Lowest level of a polyomino of 16 squares with free and repulsive walls

· · A B ·
C D E F G
H I J K ·
L M N O ·
· P · · ·

In the union of these 16 unit squares, a particle has the energy ∫|∇ψ|² + ∮αψ², so that ∂ψ/∂n + αψ = 0 on the boundary. Here α = 5 along the top of AB and the top of G; and α = 0 (free, or Neumann) on every other wall. Bound the lowest eigenvalue λ, in the continuum. Also bound s = ∫ψ² over the walls with α = 5, for the normalized ground state.

Bounds are rounded outwards (lower ones down, upper ones up). Gaps and the bounds on s come from the printed numbers.

A constant ψ gives λ ≤ (5×3)/16 = 15/16. Along a straight run of squares, the energy per unit probability is at least the lowest level of an interval with the same length and end coefficients.

direction | runs | length | α at the ends | level ≥
along x | AB | 2 | 0, 0 | 0
along x | CDEFG | 5 | 0, 0 | 0
along x | HIJK, LMNO | 4 | 0, 0 | 0
along x | P | 1 | 0, 0 | 0
along y | AEJN, BFKO | 4 | 0, 5 | 0.1399
along y | CHL | 3 | 0, 0 | 0
along y | DIMP | 4 | 0, 0 | 0
along y | G | 1 | 0, 5 | 1.7261

No square's two runs are cheaper than C's, so slicing gives only λ ≥ 0.

From above, try a piecewise bilinear ψ with these corner values:

 ·  ·  1  1  1  ·
18 16 10  6  3  1
18 17 14 11  8  4
19 19 17 15 14  ·
20 19 19 16 15  ·
 · 20 20  ·  ·  ·

Summed over A to P, ∫|∇ψ|² = (334 + 96 + 16 + 168 + 196 + 204 + 154 + 16 + 76 + 112 + 178 + 4 + 16 + 52 + 12 + 6)/6 = 820/3 and ∫ψ² = (892 + 318 + 10720 + 7392 + 3880 + 1866 + 652 + 11998 + 10138 + 7366 + 5272 + 13342 + 12328 + 10126 + 8106 + 13692)/36 = 29522/9. The integral of ψ² is 19/3 where α = 5. So λ ≤ 2745/29522 ≤ 0.09299.

Hersch's method gives each shared edge its own number p, and adds p∫ψ² over that edge to the energy on one side and −p∫ψ² on the other, which changes nothing in total. Each square then separates into intervals with these Robin coefficients at their ends (α at walls), and λ is at least the lowest square's level. The table gives each interval's two coefficients and its ground state, with rounded constants and coordinates measured within the square, and adds up the exact levels, each rounded down.

square | x ends: ground state | y ends: ground state | level ≥
A | (0, 0.411): cos(0.600x) | (−0.942, 5): sinh(0.529(1−y) + 0.11) | 0.3603 − 0.2801 = 0.0802
B | (−0.411, 0): cosh(0.688(1−x)) | (−0.6, 5): sin(0.745(1−y) + 0.15) | −0.4740 + 0.5546 = 0.0806
C | (0, 0.13): cos(0.353x) | (−0.044, 0): cosh(0.211(1−y)) | 0.1245 − 0.0447 = 0.0798
D | (−0.13, 0.42): cos(0.463x + 0.27) | (−0.128, 0): cosh(0.366(1−y)) | 0.2143 − 0.1337 = 0.0806
E | (−0.42, 0.24): cosh(0.546(1−x) + 0.47) | (−0.243, 0.942): sin(0.616(1−y) + 0.58) | −0.2984 + 0.3793 = 0.0809
F | (−0.24, 1.1): sin(0.678(1−x) + 0.55) | (−0.611, 0.6): cosh(0.616(1−y) + 2.2) | 0.4599 − 0.3790 = 0.0809
G | (−1.1, 0): cosh(1.28(1−x)) | (0, 5): cos(1.31y) | −1.6464 + 1.7261 = 0.0797
H | (0, 0.093): cos(0.300x) | (−0.052, 0.044): cosh(0.102(1−y) + 0.46) | 0.0901 − 0.0104 = 0.0797
I | (−0.093, 0.148): cos(0.201x + 0.43) | (−0.078, 0.128): cos(0.198y + 0.37) | 0.0404 + 0.0393 = 0.0797
J | (−0.148, 0.187): sin(0.106(1−x) + 0.51) | (−0.138, 0.243): cos(0.263y + 0.48) | 0.0111 + 0.0690 = 0.0801
K | (−0.187, 0): cosh(0.446(1−x)) | (−0.18, 0.611): cos(0.529y + 0.33) | −0.1993 + 0.2800 = 0.0807
L | (0, 0.029): cos(0.169x) | (0, 0.052): cos(0.226y) | 0.0287 + 0.0511 = 0.0798
M | (−0.029, 0.127): cos(0.302x + 0.096) | (−0.083, 0.078): cosh(0.107(1−y) + 0.92) | 0.0913 − 0.0115 = 0.0798
N | (−0.127, 0.087): cosh(0.227(1−x) + 0.40) | (0, 0.138): cos(0.363y) | −0.0518 + 0.1318 = 0.0800
O | (−0.087, 0): cosh(0.299(1−x)) | (0, 0.18): cos(0.412y) | −0.0896 + 0.1697 = 0.0801
P | (0, 0): 1 | (0, 0.083): cos(0.284y) | 0.0807

Hence λ ≥ 0.0797, set by G, H and I. Subdividing tightens this. Each row below uses the optimal p on its grid for the lower bound, and Rayleigh–Ritz with piecewise biquadratic functions for the upper one. Graded parts grow as 1:3:5:… from both ends.

parts per side | numbers p | functions | lower | upper | gap/upper | time
1 | 22 | 85 | 0.0801 | 0.0858 | 6.6% | 8 ms
2 equal | 108 | 297 | 0.0824 | 0.0851 | 3.2% | 20 ms
4 graded | 472 | 1105 | 0.08391 | 0.08467 | 0.90% | 60 ms
8 graded | 1968 | 4257 | 0.08439 | 0.08460 | 0.25% | 0.3 s
16 graded | 8032 | 16705 | 0.084527 | 0.084580 | 0.063% | 0.8 s

If α = 5 is changed to β, the old ground state shows that the new level is at most 0.084580 + (β − 5)s.

β | lower | upper | hence
2.5 | 0.078152 | 0.078222 | s ≤ 0.00258
4.5 | 0.083731 | 0.083820 | s ≤ 0.00170
5.5 | 0.085124 | 0.085219 | s ≥ 0.00108
7.5 | 0.08687 | 0.08699 | s ≥ 0.000916

The best biquadratic trial state has s = 0.00139, with 55.6% along the top of AB and 44.4% along the top of G.